Smearing bounds for an electron gas in three bands

Point charges Z fill space on a rigid background of charge density −3/(4πr_s³), with Coulomb forces, in Hartree units. We bound the ground-state energy per particle, ε, at r_s = 0.3, 2, 15 and 60.

Species | Fixed share | Z | Principal masses | Statistics
A | 0.3 | 1 | 1 | Fermi, twelve flavours
B | 0.2 | 1 | 2 | Fermi, six flavours
C | 0.5 | 1 | 5, 5, 25 | Fermi, six flavours

Bounds are rounded outwards (lower ones down, upper ones up), and each species' trial energy is rounded up. Gaps come from the printed numbers.

Following Lieb and Narnhofer, smear each charge over a radius R, with a share Q(y) of it within yR. By Newton's theorem that lowers the repulsion, and with the self-energies Z²α/R added the electrostatic energy is positive. Here α = (1 + ∫₀¹Q²/y² dy)/2. The background costs ZβR²/(2r_s³) more, with β = ∫₀¹y² dQ. The best R = r_s∛(Zα/β) bounds the potential energy by −cZ^(5/3)/r_s, where c = (3/2)∛(α²β).

(a) The density ∝ y³(1 + y³) has Q = (3/5)y⁶ + (2/5)y⁹, so Q²/y² = (9/25)y¹⁰ + (12/25)y¹³ + (4/25)y¹⁶. Then 2α = 1 + 9/275 + 6/175 + 4/425 = 35226/32725, and β = 9/20 + 18/55 = 171/220. So ∛(α/β) = 0.8847 and c ≤ 0.9126.

(b) The density ∝ (1 + 5y²)(1 − y) has Q = (4/3)y³ − y⁴ + 4y⁵ − (10/3)y⁶, so Q²/y² = (16/9)y⁴ − (8/3)y⁵ + (35/3)y⁶ − (152/9)y⁷ + (68/3)y⁸ − (80/3)y⁹ + (100/9)y¹⁰. Then 2α = 1 + 16/45 − 4/9 + 5/3 − 19/9 + 68/27 − 8/3 + 100/99 = 1973/1485, and β = 4/5 − 2/3 + 20/7 − 5/2 = 103/210. So ∛(α/β) = 1.106 and c ≤ 0.9007.

(c) The density ∝ y²(1 + 4y)(1 − y⁴) has Q = (9/16)y⁵ + (15/8)y⁶ − (5/16)y⁹ − (9/8)y¹⁰, so Q²/y² = (81/256)y⁸ + (135/64)y⁹ + (225/64)y¹⁰ − (45/128)y¹² − (39/16)y¹³ − (135/32)y¹⁴ + (25/256)y¹⁶ + (45/64)y¹⁷ + (81/64)y¹⁸. Then 2α = 1 + 9/256 + 27/128 + 225/704 − 45/1664 − 39/224 − 9/32 + 25/4352 + 5/128 + 81/1216 = 12360917/10346336, and β = 45/112 + 45/32 − 45/176 − 15/16 = 1515/2464. So ∛(α/β) = 0.9904 and c ≤ 0.9048.

The uniform ball has α = β = 3/5 and c = 9/10, the best of these. Ideal Fermi seas, with the masses' geometric mean, bound the kinetic energy by (0.3 × 0.14996 + 0.2 × 0.090835 + 0.5 × 0.039140)/r_s² = 0.082725/r_s². From above, fermions take the best of a Fermi sea, a polarized one and a polarized determinant of Gaussians on a bcc lattice. The species are either mixed but independent, or apart in neutral domains, and the table has each one's energy per particle.

r_s | 0.3 | 2 | 15 | 60
ε ≥, (a) | −2.123 | −0.4357 | −0.06048 | −0.01519
ε ≥, (b) | −2.084 | −0.4297 | −0.05968 | −0.01499
ε ≥, (c) | −2.097 | −0.4318 | −0.05996 | −0.01506
ε ≥, uniform balls | −2.081 | −0.4294 | −0.05964 | −0.01498
A mixed | 1.104 (sea) | −0.0469 (sea) | −0.02588 (crystal) | −0.00822 (crystal)
B mixed | 0.391 (sea) | −0.0938 (polarized) | −0.02673 (crystal) | −0.00771 (crystal)
C mixed | −0.360 (sea) | −0.2125 (crystal) | −0.04041 (crystal) | −0.01097 (crystal)
ε ≤, mixed | 0.230 | −0.1390 | −0.03331 | −0.00949
A apart | 2.878 (sea) | −0.0424 (sea) | −0.03405 (crystal) | −0.01170 (crystal)
B apart | 1.893 (sea) | −0.0924 (sea) | −0.04149 (crystal) | −0.01264 (crystal)
C apart | −0.312 (sea) | −0.2456 (crystal) | −0.04982 (crystal) | −0.01369 (crystal)
ε ≤, apart | 1.086 | −0.1540 | −0.04342 | −0.01288
best gap/(0.9/r_s) | 77% | 61% | 27% | 14%